Spin conditions in density-matrix bounds: H₃GeOH with Ge–O at 2.6 Å, (6e, 6o)

The model geometry is Cs, with these bond lengths in Å: Ge–O 1.78; O–H1 0.96; Ge–H2 1.53; Ge–H3, Ge–H4 1.54. Angles: H2–Ge–O 104°, H3–Ge–O 111°, H1–O–Ge 115°. Dihedrals: H3–Ge–O–H1 61°, H2–Ge–O–H1 180°. From there Ge–O is set to 2.6 Å, the pieces moving rigidly. H is the Coulomb Hamiltonian of 6 electrons in the 6 natural orbitals of a CASSCF/def2-SVP solution, averaged equally over ³A′ and ¹A′, with 19 inner orbitals (14 a′, 5 a″) kept full. This finite model is defined by its integrals in double precision, and its lower bounds say nothing about the continuum.

Orbitals (Cs labels; main atomic weights):
1 (a′): σ(Ge–H3, Ge–H4); H3/H4 1s 48%, Ge 4s 27%
2 (a″): σ(Ge–H3, Ge–H4); H3/H4 1s 58%, Ge 4p 41%
3 (a′): σ(Ge–O); O 2p 63%, Ge 4p 30%
4 (a′): σ*(Ge–O); Ge 4p 47%, O 2p 37%
5 (a′): σ*(Ge–H3, Ge–H4); H3/H4 1s 44%, Ge 4p 27%
6 (a″): σ*(Ge–H3, Ge–H4); Ge 4p 54%, H3/H4 1s 40%

The determinant Φ with occupations |221100⟩ and unpaired spins up lies at −2152.0923 hartree. E is H's lowest triplet eigenvalue, in millihartree (mEh) from there, and −E will be called the correlation energy. How much does each way of imposing the spin tighten the lower bound, and can the bounds order the triplet and the singlet of this H?

Energy bounds are rounded outwards (lower ones down, upper ones up). The gaps and percentages that follow come from the printed numbers, and are rounded up where marked ≤.

⟨H⟩ is linear in the one- and two-electron density matrices (the moments), so its minimum under conditions that every state obeys is a lower bound, here certified in interval arithmetic. The minimizing moments are called the optimum. With annihilators a, occupations n = a†a and their total N, ⟨B†B⟩ ≥ 0 for any linear combination B of monomials aa (D), a†a† (Q) or a†a (G). For aaa (T1) or a†aa (T2), the three-electron terms cancel in ⟨B†B + BB†⟩ ≥ 0. T2′ is ⟨B†B + CC†⟩ ≥ 0, where C is of type a†aa and B adds single annihilators to it.

Full CI (93 ³A′ functions) gives a state Ψ with the leading weights |221100⟩ 0.977, |111111⟩ 0.0077, |201120⟩ 0.0040, |201102⟩ 0.0031, |021120⟩ 0.0027, |021102⟩ 0.00091 and occupations 1.982, 1.973, 1.001, 1.000, 0.025, 0.019. Ψ proves E ≤ −29.362 and is numerically exact, so a lower bound's gap to that is its own slack. The lowest singlet (¹A′, led by |222000⟩ 0.854, |220200⟩ 0.123) is at most −97.858, the lowest quintet (⁵A″, led by |211110⟩ 0.832, |121101⟩ 0.144) is at most 449.4 and the lowest septet (⁷A′, led by |111111⟩ 1.00) is at most 978.9.

With only ⟨X(N − 6)⟩ = 0, for X = 1 or a†a, every spin is admitted, so the singlet caps the bound at −97.858. ⟨X(S_z − 1)⟩ = 0 admits every S ≥ 1. ⟨S²⟩ = 2 on spin-averaged moments admits mixtures, such as 5/6 singlet and 1/6 septet (5/6×0 + 1/6×12 = 2). Those trial states give 5/6×(−97.858) + 1/6×978.9 ≈ 81.6, which is above E, so this mixture does no harm. One can also fix ⟨S²⟩ together with any S_z of the triplet. In the top component, S_z = 1, which is Ψ's and has 4 ↑ and 2 ↓ electrons, ⟨S₋S₊⟩ = 2 − 1×2 = 0, so ⟨XS₊⟩ = 0 as well.

Lower bounds on E, with gaps over the correlation energy:
imposed | moments | DQG | DQG+T1 | DQG+T1+T2′ | seconds | ⟨S²⟩ at DQG
no spin | 204 | −101.4 (245%) | −98.4 (235%) | −97.9 (233%) | 0.2/0.3/1.2 | 0.00
S², averaged | 204 | −35.34 (20%) | −29.918 (1.9%) | −29.473 (0.38%) | 0.2/0.3/1.1 | 2.00
S_z = 1 alone | 500 | −30.254 (3.0%) | −29.382 (0.068%) | −29.363 (≤ 0.0035%) | 0.5/1/5.2 | 2.00
S², S_z = 0 | 500 | −35.20 (20%) | −29.847 (1.7%) | −29.430 (0.23%) | 0.5/0.8/4.8 | 2.00
S², S_z = 1, S₊ | 500 | −30.227 (2.9%) | −29.381 (0.065%) | −29.363 (≤ 0.0035%) | 0.5/1.0/5.4 | 2.00

The top component closes 86% of the averaged DQG gap. In a true triplet, the projection theorem gives that component's n↑, n↓ = n/2 ± 1/2 ⟨s·S⟩ for an orbital with occupation n and spin s. At the DQG optima (uncertified):
orbital | n↑, n↓ in Ψ | top component | averaged n | averaged ⟨s·S⟩ | implied n↑, n↓
1 | 0.992, 0.991 | 0.991, 0.990 | 1.975 | 0.011 | 0.993, 0.982
2 | 0.987, 0.986 | 0.987, 0.986 | 1.964 | 0.017 | 0.991, 0.974
3 | 0.999, 0.001 | 0.999, 0.002 | 1.040 | 0.973 | 1.007, 0.034
4 | 0.999, 0.002 | 0.998, 0.002 | 0.962 | 0.972 | 0.967, −0.005
5 | 0.013, 0.012 | 0.013, 0.012 | 0.032 | 0.013 | 0.023, 0.010
6 | 0.010, 0.008 | 0.011, 0.009 | 0.026 | 0.014 | 0.020, 0.006
No triplet has n₃↑ = 1.007 or n₄↓ = −0.005.

Even in the top component, the DQG optimum violates T1, for example on orbitals 2 [σ(Ge–H3, Ge–H4)], 3 [σ(Ge–O)], 4 [σ*(Ge–O)] and 5, 6 [σ*(Ge–H3, Ge–H4)]. Take B₁ = a₆↓a₄↓a₂↑, B₂ = a₆↓a₃↓a₂↑ and B₃ = a₆↓a₅↓a₂↑ (braces are anticommutators).
rounded mean of | Ψ | DQG
{B₁†, B₁} = n₂↑n₄↓n₆↓ + (1−n₂↑)(1−n₄↓)(1−n₆↓) = 1 − n₂↑ − n₄↓ − n₆↓ + n₂↑n₄↓ + n₂↑n₆↓ + n₄↓n₆↓ | 0.0069 | 0.0055
{B₂†, B₂} = n₂↑n₃↓n₆↓ + (1−n₂↑)(1−n₃↓)(1−n₆↓) | 0.0070 | 0.0053
{B₃†, B₃} = n₂↑n₅↓n₆↓ + (1−n₂↑)(1−n₅↓)(1−n₆↓) | 0.0019 | 0.0012
{B₁†, B₂} = [n₂↑n₆↓ − (1−n₂↑)(1−n₆↓)]a†₄↓a₃↓ = −(1 − n₂↑ − n₆↓)a†₄↓a₃↓ | −0.0009 | −0.0013
{B₁†, B₃} = [n₂↑n₆↓ − (1−n₂↑)(1−n₆↓)]a†₄↓a₅↓ = −(1 − n₂↑ − n₆↓)a†₄↓a₅↓ | −0.0024 | −0.0025
{B₂†, B₃} = [n₂↑n₆↓ − (1−n₂↑)(1−n₆↓)]a†₃↓a₅↓ = −(1 − n₂↑ − n₆↓)a†₃↓a₅↓ | −0.0022 | −0.0028
For B = B₁ + B₂ + 2B₃, the last column gives ⟨B†B + BB†⟩ = 0.0055 + 0.0053 + 4×0.0012 − 2×0.0013 − 4×0.0025 − 4×0.0028 = −0.0082, against 0.0013 in Ψ. Alone, this 3×3 block gives E ≥ −30.160, closing 7.7% of the gap.

There too, the DQG optimum violates T2, for example on orbitals 1, 2 [σ(Ge–H3, Ge–H4)]. For B = a†₂↑a₂↓a₁↓, {B†, B} = n₁↓(1−n₂↑)n₂↓ + (1−n₁↓)n₂↑(1−n₂↓) = n₂↑ − n₁↓n₂↑ + n₁↓n₂↓ − n₂↑n₂↓ has the mean 0.0001 in Ψ, but −0.0004 in that optimum. Alone, this inequality gives E ≥ −30.222, closing 0.6% of the gap.

With averaged moments, the DQG optimum violates T1, for example on orbitals 1, 2 [σ(Ge–H3, Ge–H4)], 3 [σ(Ge–O)] and 5, 6 [σ*(Ge–H3, Ge–H4)]. Take B₁ = a₆↑a₃↓a₁↑ and B₂ = a₅↑a₃↓a₂↑.
rounded mean of | averaged Ψ | DQG
{B₁†, B₁} = n₁↑n₃↓n₆↑ + (1−n₁↑)(1−n₃↓)(1−n₆↑) = 1 − n₁↑ − n₃↓ − n₆↑ + n₁↑n₃↓ + n₁↑n₆↑ + n₃↓n₆↑ | 0.0056 | 0.0042
{B₂†, B₂} = n₂↑n₃↓n₅↑ + (1−n₂↑)(1−n₃↓)(1−n₅↑) | 0.0056 | 0.0012
{B₁†, B₂} = [n₃↓ + (1−n₃↓)]a†₁↑a†₆↑a₅↑a₂↑ = a†₁↑a†₆↑a₅↑a₂↑ | 0.0052 | 0.0063
In the last column the cross term's size exceeds the Cauchy–Schwarz limit √(0.0042×0.0012) = 0.0022. For B = B₁ − B₂, ⟨B†B + BB†⟩ = 0.0042 + 0.0012 − 2×0.0063 = −0.0072, against 0.0008 in the averaged Ψ.

The singlet is bounded with averaged moments and ⟨S²⟩ = 0. With the top component's bounds and the two trial energies, that encloses its height above the triplet.
conditions | singlet ≥ | at least | at most
DQG | −101.27 | −101.27 − (−29.362) = −71.908 | −97.858 − (−30.227) = −67.631
DQG+T1 | −98.314 | −98.314 − (−29.362) = −68.952 | −97.858 − (−29.381) = −68.477
DQG+T1+T2′ | −97.889 | −97.889 − (−29.362) = −68.527 | −97.858 − (−29.363) = −68.495
DQG proves that the singlet is the lower of the two in these orbitals, and the last rung pins the splitting to a width of 0.032, or 0.047% of the trial energies' difference.